Certified correlations of the spin-(1, ½) XXZ two-leg ladder

Each cell n ∈ ℤ has spins aₙ and bₙ of lengths 1 and ½ (ħ = 1), and

H = Σₙ [aˣₙaˣₙ₊₁ + aʸₙaʸₙ₊₁ + bˣₙbˣₙ₊₁ + bʸₙbʸₙ₊₁ − 0.5 (aᶻₙaᶻₙ₊₁ + bᶻₙbᶻₙ₊₁) + 0.5 (aˣₙbˣₙ + aʸₙbʸₙ) − 0.25 aᶻₙbᶻₙ].

Bound the mean of O = bᶻₙbᶻₙ₊₁, averaged over n, in every ground state, and then other correlations.

Bounds, including those on probabilities, are rounded outwards (lower ones down, upper ones up). Widths and probabilities come from the printed bounds.

The spectrum of O runs from −0.25 to 0.25. A matrix-product state of bond dimension χ = 48 has energy at most U = −1.5509 per cell. A ground state of H is a trial state for H + tΣₙO, so if that operator's energy is at least L(t), then t⟨O⟩ ≥ L(t) − U.

For t = −1, that operator is the sum of the translates of

K = 0.6 (aˣ₁aˣ₂ + aʸ₁aʸ₂) + 0.4 (aˣ₂aˣ₃ + aʸ₂aʸ₃) + bˣ₁bˣ₂ + bʸ₁bʸ₂ − 0.34 aᶻ₁aᶻ₂ − 0.16 aᶻ₂aᶻ₃ − 1.5 bᶻ₁bᶻ₂ + 0.25 (aˣ₁bˣ₁ + aʸ₁bʸ₁) + 0.25 (aˣ₂bˣ₂ + aʸ₂bʸ₂) − 0.22 aᶻ₁bᶻ₁ − 0.03 aᶻ₂bᶻ₂.

The lowest sectors of K begin at −1.6008 for total Sᶻ = 0, −1.6007 for ±1 and −1.531 for ±2. So ⟨O⟩ ≤ (−1.601 + 1.5509)/(−1) ≤ 0.051.

Averaged over translations, any state's density matrix on the consecutive sites a₁, b₁, a₂, b₂, a₃, b₃, a₄ (written a₁…a₄) has equal marginals on its first and last five spins. Minimizing the energy over all such matrices, at round values of t picked with hindsight from the optimization below, gives:

t | L(t) | ⟨O⟩
−2 | −1.754 | ≤ 0.102
−1 | −1.567 | ≤ 0.017
−0.5 | −1.565 | ≤ 0.029
0.5 | −1.615 | ≥ −0.129
1 | −1.655 | ≥ −0.105
2 | −1.771 | ≥ −0.111

With t optimized for each side, and shown rounded, the interval closes as follows. Each row rests on separate certificates, which are not printed. At infinite t, H drops out, which leaves a bound on O alone, such as an end of its spectrum. Widths are fractions of the operator's spectral range.

best cluster tried of each length, by L(0) | L(0) | best t (lower, upper) | ⟨O⟩ | width | time
a₁…b₂ | −1.706 | ∞, −0.79 | −0.25 to 0.091 | 68% | 0.2 s
a₁…a₃ | −1.639 | 3.3, −0.90 | −0.241 to 0.046 | 57% | 0.3 s
a₁…b₃ | −1.602 | 1.5, −0.94 | −0.120 to 0.026 | 29% | 0.5 s
a₁…a₄ | −1.586 | 1.2, −0.82 | −0.103 to 0.014 | 23% | 4 s

Without any U, a₁…a₄ allows −0.25 to 0.25; with U = −1.49999 (χ = 1), −0.136 to 0.067; with U = −1.535 (χ = 2), −0.115 to 0.032.

The same method bounds other means. The last two columns, from the density matrix that gives L(0) and from the trial state, are uncertified.

operator | spectral range | proved on a₁…a₄ | width | at L(0) | trial state
aˣₙaˣₙ₊₁ + aʸₙaʸₙ₊₁ | 2.828 | −1.154 to −1.048 | 3.7% | −1.123 | −1.083
bˣₙbˣₙ₊₁ + bʸₙbʸₙ₊₁ | 1 | −0.334 to −0.236 | 9.8% | −0.302 | −0.283
aᶻₙaᶻₙ₊₁ | 2 | −0.206 to −0.049 | 7.9% | −0.130 | −0.099
bᶻₙbᶻₙ₊₁ | 0.5 | −0.103 to 0.014 | 23% | −0.052 | −0.038
aˣₙbˣₙ + aʸₙbʸₙ | 1.414 | −0.607 to −0.390 | 15% | −0.522 | −0.522
aᶻₙbᶻₙ | 1 | −0.114 to 0.029 | 14% | −0.038 | −0.033
(aᶻₙ)² | 1 | 0.374 to 0.548 | 17% | 0.461 | 0.471
bᶻₙaᶻₙ₊₁ | 1 | −0.096 to 0.036 | 13% | −0.030 | −0.019
bˣₙaˣₙ₊₁ + bʸₙaʸₙ₊₁ | 1.414 | 0.386 to 0.590 | 14% | 0.515 | 0.506

These averages over n have consequences. The spins aₙ and aₙ₊₁ are entangled for at least some n, as −1.048 < −1, the limit for separable states. The term −0.5 aᶻₙaᶻₙ₊₁ has a positive mean energy, at least 0.024. The spin aₙ has z component 0 with mean probability 45.2 to 62.6%. The signs of ⟨bᶻₙbᶻₙ₊₁⟩, ⟨aᶻₙbᶻₙ⟩ and ⟨bᶻₙaᶻₙ₊₁⟩ stay open.